Entropy of a five-state model with exclusions on the square lattice

Each site of the infinite square lattice is in one of the states a, b, c, d, e. Nearest neighbours must form one of the pairs aa, ab, bc, cd, ce, in either order. All allowed configurations have weight 1. Bound κ = lim Z^(1/N), where Z sums these weights on a rectangle of N sites with free boundaries. The entropy per site is ln κ.

Bounds are rounded outwards (lower ones down, upper ones up), and the gaps between them come from the printed numbers.

Let λₙ and μₙ be the growth factors of Z per row on an open strip and on a cylinder, with rows of n sites. Building Z column by column instead uses a matrix S that is symmetric, because the weights are mirror symmetric. Rayleigh's principle for S, with half of a strip as trial vector, gives κ^(n−m) ≥ λₙ/λₘ for odd m < n, and tr Sⁿ gives κⁿ ≤ μₙ for even n (Calkin–Wilf).

Each growth factor is the top eigenvalue of a transfer matrix T. Rows equivalent under spatial symmetry or exchanging d with e form one class, as do those joined by a slash, which continue alike. Entry (i, j) sums the weights of all rows of class j that can follow one of class i. Rows that are forbidden, or that nothing can follow, are left out.

Strip of 1, on a, b, c, d: T = [1 1 0 0; 1 0 1 0; 0 1 0 2; 0 0 1 0], so λ₁ = 2.
Strip of 2, on aa, ab, bc, cd: T = [1 2 0 0; 1 1 1 0; 0 1 1 2; 0 0 1 2] has the characteristic factor x⁴ − 5x³ + 4x² + 6x − 2, so λ₂ ≈ 3.2784. Closing it changes nothing, so μ₂ = λ₂.
Strip of 3, on aaa, aab, aba, abc, bab, bcb, bcd, cbc, cdc, dcd/dce: T = [1 2 1 0 1 0 0 0 0 0; 1 1 1 1 0 0 0 0 0 0; 1 2 0 0 1 1 0 0 0 0; 0 1 0 0 1 1 2 0 0 0; 1 0 1 2 0 0 0 1 0 0; 0 0 1 2 0 0 0 1 2 0; 0 0 0 1 0 0 0 1 2 0; 0 0 0 0 1 1 4 0 0 4; 0 0 0 0 0 1 4 0 0 4; 0 0 0 0 0 0 0 1 2 0] maps (5, 4, 6, 8, 8, 13, 10, 17, 16, 9) to (27, 23, 34, 45, 44, 71, 57, 97, 89, 49), so 27/5 ≤ λ₃ ≤ 23/4. Numerically, λ₃ ≈ 5.5901.
Cylinder of 3, on aaa, aab: T = [1 3; 1 2], so μ₃ = (3 + √13)/2 ≈ 3.3028.
Strip of 4, on aaaa, aaab, aaba, aabc, abab, abcb, abcd, baab, babc, bcbc, bcdc, cbcd, cdcd/cdce: T = [1 2 2 0 2 0 0 1 0 0 0 0 0; 1 1 2 1 1 0 0 0 1 0 0 0 0; 1 2 1 0 1 1 0 1 0 0 0 0 0; 0 1 0 0 1 1 2 1 0 0 0 0 0; 1 1 1 1 1 1 0 0 1 1 0 0 0; 0 0 1 1 1 1 0 0 1 1 2 0 0; 0 0 0 1 0 0 0 0 1 1 2 0 0; 1 0 2 2 0 0 0 0 0 0 0 0 0; 0 1 0 0 1 1 2 0 1 1 0 2 0; 0 0 0 0 1 1 2 0 1 1 2 2 4; 0 0 0 0 0 1 2 0 0 1 2 2 4; 0 0 0 0 0 0 0 0 1 1 2 2 4; 0 0 0 0 0 0 0 0 0 1 2 2 4], so λ₄ ≈ 9.6923.
Cylinder of 4, on aaaa, aaab, abab, abcb, bcbc, bcdc, cdcd/cdce: T = [1 4 2 0 0 0 0; 1 3 1 1 0 0 0; 1 2 1 2 1 0 0; 0 1 1 2 1 2 0; 0 0 1 2 1 4 4; 0 0 0 1 1 4 4; 0 0 0 0 1 4 4] maps (1, 1, 2, 3, 7, 6, 6) to (9, 9, 18, 28, 63, 58, 55), so 9 ≤ μ₄ ≤ 58/6. Numerically, μ₄ ≈ 9.3568.

Each eigenvalue lies between a Rayleigh quotient and the largest ratio (Tv)ᵢ/vᵢ of a positive vector (Collatz–Wielandt), and what follows uses those enclosures unrounded, or the exact values. The table takes the best m, and gives the least gap so far in ln κ over the entropy, Δ ≈ 0.558 per site. The time at n = 5 includes finding μ₅.
n | m | κ ≥ | κ ≤ | gap/Δ | time
2 | 1 | 1.6392 | 1.8107 | 18% | <0.01 s
3 | 1 | 1.6718 | – | 14% | <0.01 s
4 | 3 | 1.7338 | 1.7490 | 1.6% | 0.02 s
5 | 3 | 1.7384 | – | 1.1% | 0.04 s
6 | 5 | 1.7456 | 1.7470 | 0.14% | 0.3 s
7 | 5 | 1.74604 | – | 0.099% | 0.5 s
8 | 7 | 1.74667 | 1.74682 | 0.015% | 15 s

Parity matters here: μ₃^(1/3) = 1.489 is below κ.

Altogether 0.557711 ≤ ln κ ≤ 0.557797. With activities exp(∓0.02) for state a, μ₈ gives κ ≤ 1.74639 and κ ≤ 1.74727. By convexity, with κ ≥ 1.74667, its share ρ of the sites obeys 0.0080 ≤ ρ ≤ 0.0172.